An off-centre donor in a flat parabolic wire

The confinement has ω_x = 0.5. In effective atomic units and without spin, H = ½p² + 0.125(x − 1)² − 1/r. Enclose E, the lowest level with even parity under y → −y, in the 2D continuum.

Bounds, including intermediate ones, are rounded outwards (lower ones down, upper ones up), and each ε up to which W ≥ 0 is proved is rounded down. Gaps and percentages come from the printed numbers.

Expanded, H = H₀ − 1/r with H₀ = ½p² + 0.125x² − 0.25x + 0.125. Its normal modes have Ω = 0.5 along x, and motion along y is free. So its spectrum in the sector starts at E₀ = 0.25.

Dropping the harmonic terms leaves the Coulomb level n = 1/2, so E ≥ −2. Giving 0.498p² to the attraction puts its level n = 1/2 at −2/0.996. Then H₀ − 0.498p² starts at 0.25·√0.004 ≥ 0.015. Together, E ≥ −1.994. From above, the trial function e^(−λr) with n, abs(m) = 1/2, 0 has ⟨H⟩ = 0.5λ² − 2λ + 0.125 + 0.09375/λ², and λ = 2 gives E ≤ −1.851.

To prove E ≥ ε, show that H − ε has no negative eigenvalue. For a share t of the kinetic energy, write H − ε = [t(p² + λ²)/2 − 1/r] + W. The bracket is diagonal in the Sturmians, which are Coulomb functions with the common exponent λ and ⟨1/r⟩ = 1. Its entries are tλn − 1, with n = radial nodes + |m| + ½, so only the first few are negative. If W ≥ 0, then W ≥ WP(PWP)⁻¹PW for any projector P (Aronszajn), and with P on a few Sturmians that leaves a finite matrix. For one function φ, with w = ⟨s, Wφ⟩ on each Sturmian s, the determinant changes sign, so that one negative eigenvalue is lifted, if ⟨φ, Wφ⟩ + Σw²/(tλn − 1) < 0. Sturmians left out of a table have w = 0.

Take t = 0.95, λ = 2 and ε = −1.859. Then H₀ − 0.475p² starts at 0.25·√0.05 ≥ 0.055901. That is at least ε + tλ²/2 = 0.041, so W ≥ 0. For the single Sturmian φ with n, abs(m) = 1/2, 0,
  Wφ = [0.05/r − 0.016 + 0.125x² − 0.25x]φ.
The table has each operator's element between s and φ at λ = 1. By scaling, w is their sum with the weights −0.016/2 = −0.008, 0.125/2³ = 0.015625 and −0.25/2² = −0.0625, plus 0.05 for s = φ.
s (n, abs(m)) | overlap | x² | x | w | tλn − 1 | w²/(tλn − 1)
1/2, 0 | 1/2 | 3/8 | 0 | 0.05186 | −0.05 | −0.05379
3/2, 0 | −1/2 | −9/8 | 0 | −0.01358 | 1.85 | 1.0e-4
3/2, 1 | 0 | 0 | 3/4 | −0.04688 | 1.85 | 0.001188
5/2, 0 | 0 | 9/8 | 0 | 0.01758 | 3.75 | 8.2e-5
5/2, 1 | 0 | 0 | −√3/4 | 0.02706 | 3.75 | 2.0e-4
5/2, 2 | 0 | 5√3/8 | 0 | 0.01691 | 3.75 | 7.6e-5
7/2, 0 | 0 | −3/8 | 0 | −0.005859 | 5.65 | 6.1e-6
7/2, 2 | 0 | −√15/8 | 0 | −0.007564 | 5.65 | 1.0e-5
The last column and ⟨φ, Wφ⟩ = 0.05186 add up to −2.7e-4 < 0. That lifts the bracket's only negative entry, so E ≥ −1.859.

Now P takes all Sturmians with n ≤ N. The upper bound is Rayleigh–Ritz's in the same shells, with its own λ, and both are checked in interval arithmetic.
N | functions | λ | t | lower | upper | gap/binding | seconds, given λ
1/2 | 1 | 2.1 | 0.88 | −1.85745 | −1.8515 | 0.0028 | 0.02
3/2 | 3 | 1.8 | 0.99997 | −1.856832 | −1.85644 | 1.9e-4 | 0.02
5/2 | 6 | 2.1 | 0.88 | −1.8567898 | −1.856746 | 2.1e-5 | 0.02
9/2 | 15 | 2.1 | 0.88 | −1.85678350 | −1.85678321 | 1.4e-7 | 0.03
The binding energy obeys 2.10678321 ≤ E₀ − E ≤ 2.10678350, and relative gaps use its lower end. The earlier lower bounds fall short of the best upper one by 6.8% (free atom), 6.5% (shared kinetic energy) and 0.11% (one-function projection).

Perturbation theory from −2 adds 19/128 at first order, and −6.065e-4 (|m| = 0), −0.005127 (|m| = 1) and −3.242e-4 (|m| = 2) at second order. Its total, −1.857620, is below the best lower bound by 0.040% of the binding energy.

At N = 5/2 and λ = 2.1, a small t leaves more Sturmians with tλn < 1, and a large t makes W ≥ 0 fail sooner:
t | 1/(tλ) | W ≥ 0 is proved up to ε = | lower
0.09 | 5.29 | 0.040 | none found
0.2 | 2.38 | −0.218 | −1.85723
0.5 | 0.952 | −0.926 | −1.856835
0.88 | 0.541 | −1.854 | −1.8567898
0.93 | 0.512 | −1.985 | −1.985

The best Ritz function's moments (uncertified), with the first trial's in brackets, are ⟨1/r⟩ ≈ 4.03 (4.00), ⟨x²⟩ ≈ 0.180 (0.188), ⟨y²⟩ ≈ 0.185 (0.188) and ⟨x⟩ ≈ 0.0356 (0). The weights of abs(m) = 0, 1 and 2 are 0.9980, 0.0019 and 5.1e-5.

Varying the offset, which leaves E₀ the same:
offset | binding at least | at most
0.1 | 2.2261 | 2.2262
0.6 | 2.1839 | 2.1840
1 | 2.1067 | 2.1068
1.3 | 2.0236 | 2.0237

The sector's lowest level of H + gx is concave in g, and its slope is the mean ⟨x⟩. So the chords between lower bounds at ±g and E ≤ −1.85678321 enclose that mean.
g | lower at g | lower at −g | mean ≥ | ≤
0.07 | −1.85464750 | −1.85964489 | 0.030 | 0.041
0.007 | −1.85653764 | −1.85703662 | 0.0350 | 0.0363
0.0008 | −1.85675503 | −1.85681206 | 0.03522 | 0.03607